Ternary alloy on the breathing pyrochlore lattice: how to share the energy among clusters

The infinite breathing pyrochlore lattice has sites (0,0,0), (2,2,0), (2,0,2), (0,2,2), repeated with periods (5,5,0), (5,0,5) and (0,5,5), with metric R² = x² + y² + z². Each site holds an atom X, Y or Z. An X or Y has the energy −μ, and a pair of them has V, labelled by its symmetry class and species. Z has no energy.

class | R² | example | pairs per site
1 | 8 | (0,0,0) to (2,2,0) | 3/2
2 | 18 | (−3,−3,0) to (0,0,0) | 3/2

Bound the ground-state energy per site, E₀, for (V₁_XX, V₁_YY, V₁_XY, V₂_XX, V₂_YY, V₂_XY, μ_X, μ_Y) = (6, 3, 1, −2, −3, 1, 3, 1), (4, 2, −2, 1, 2, 1, 1, 2) and (3, 1, −3, −2, 1, 2, 2, 4).

With θ and P the fractions of sites and of ordered pairs that hold those species, the energy per site is E = (3/2)V₁_XX P₁_XX + (3/2)V₁_YY P₁_YY + 3V₁_XY P₁_XY + (3/2)V₂_XX P₂_XX + (3/2)V₂_YY P₂_YY + 3V₂_XY P₂_XY − μ_X θ_X − μ_Y θ_Y. If a cluster's energy ε averages to E over its symmetry images, then E₀ ≥ min ε. Equal shares divide each coefficient by the number of such terms in the cluster. Optimized shares, from a linear program, move weight between terms that are congruent under the lattice's symmetries. Consistent marginals also allow differences of congruent products that are not in H, which average to zero too. Every bound is checked exactly on all states. The clusters need not be nested, and a site's letter also stands for its value.

sites | cluster | terms in θ_X, θ_Y, P₁_XX, P₁_YY, P₁_XY, P₂_XX, P₂_YY, P₂_XY | states up to symmetry
4 | a (−3,0,−3), b (−3,−3,0), c (0,0,0), d (0,2,2) | 4, 4, 1, 1, 2, 3, 3, 6 | 54
5 | a (−3,−3,0), b (0,0,0), c (2,2,0), d (2,0,2), e (0,2,2) | 5, 5, 6, 6, 12, 1, 1, 2 | 162
7 | a (0,−3,−3), b (−3,0,−3), c (−3,−3,0), d (0,0,0), e (2,2,0), f (2,0,2), g (0,2,2) | 7, 7, 6, 6, 12, 6, 6, 12 | 495

For (6, 3, 1, −2, −3, 1, 3, 1), take species X at (0,−3,−3), (−3,0,−3), (−3,−3,0), (0,0,0); species Z at (5,2,−3), (2,5,−3), (2,2,0), (5,5,0); otherwise species Y, with periods (10,0,0), (0,10,0), (0,0,10) (16-site cell). Its moments (θ_X, θ_Y, P₁_XX, P₁_YY, P₁_XY, P₂_XX, P₂_YY, P₂_XY) are (1/4, 1/2, 0, 1/6, 1/6, 1/4, 1/2, 0), so E₀ ≤ −3. The table gives a lowest state of each cluster under equal shares, and its lower bounds. Gaps, in brackets, are relative to the ordering energy (a uniformly random configuration’s energy minus this one’s), 3. Consistent marginals gain nothing over optimized shares on these clusters.

sites | lowest state | equal | optimized
4 | XXXZ | −21/4 (75%) | −17/4 (42%)
5 | YYZZX | −21/4 (75%) | −3
7 | YYYYZZX | −21/4 (75%) | −3

So E₀ = −3. On 4 sites equal shares pick XXXZ, which, averaged over the cluster's symmetries, gives ⟨cˣ⟩ = 1 but ⟨dˣ⟩ = 0 (aˣ is 1 if a holds X, and otherwise 0), although these are congruent.

For (4, 2, −2, 1, 2, 1, 1, 2), take species Y where y − z ≡ 3 mod 5; species X for 2; otherwise species Z (4-site cell). Its moments are (1/4, 1/4, 0, 0, 1/12, 0, 0, 1/12), so E₀ ≤ −1. Gaps, in brackets, are relative to the ordering energy, 1/6 + 1 = 7/6. Consistent marginals gain nothing over optimized shares on these clusters.

sites | lowest state | equal | optimized
4 | ZZXY | −15/4 (236%) | −11/4 (150%)
5 | YZXYY | −19/10 (77%) | −5/4 (21%)
7 | ZZYZXYY | −3/2 (43%) | −1

So E₀ = −1. On 4 sites equal shares pick ZZXY, which gives ⟨aʸ⟩ = 0 but ⟨dʸ⟩ = 1.

For (3, 1, −3, −2, 1, 2, 2, 4), take species Y where y ≡ 0, 7 mod 10; otherwise species X (8-site cell). Its moments are (1/2, 1/2, 1/6, 1/6, 1/3, 1/2, 1/2, 0), so E₀ ≤ −23/4. Gaps, in brackets, are relative to the ordering energy, −11/6 + 23/4 = 47/12. Consistent marginals gain nothing over optimized shares on these clusters.

sites | lowest state | equal | optimized
4 | XXXY | −10 (109%) | −33/4 (64%)
5 | XXXYY | −39/5 (52%) | −23/4
7 | XXXXXYY | −53/7 (47%) | −23/4

So E₀ = −23/4. On 4 sites equal shares pick XXXY, which gives ⟨cʸ⟩ = 0 but ⟨dʸ⟩ = 1.

The linear programs for the two largest clusters took 0.07 s on 5 sites and 0.2 s on 7 sites.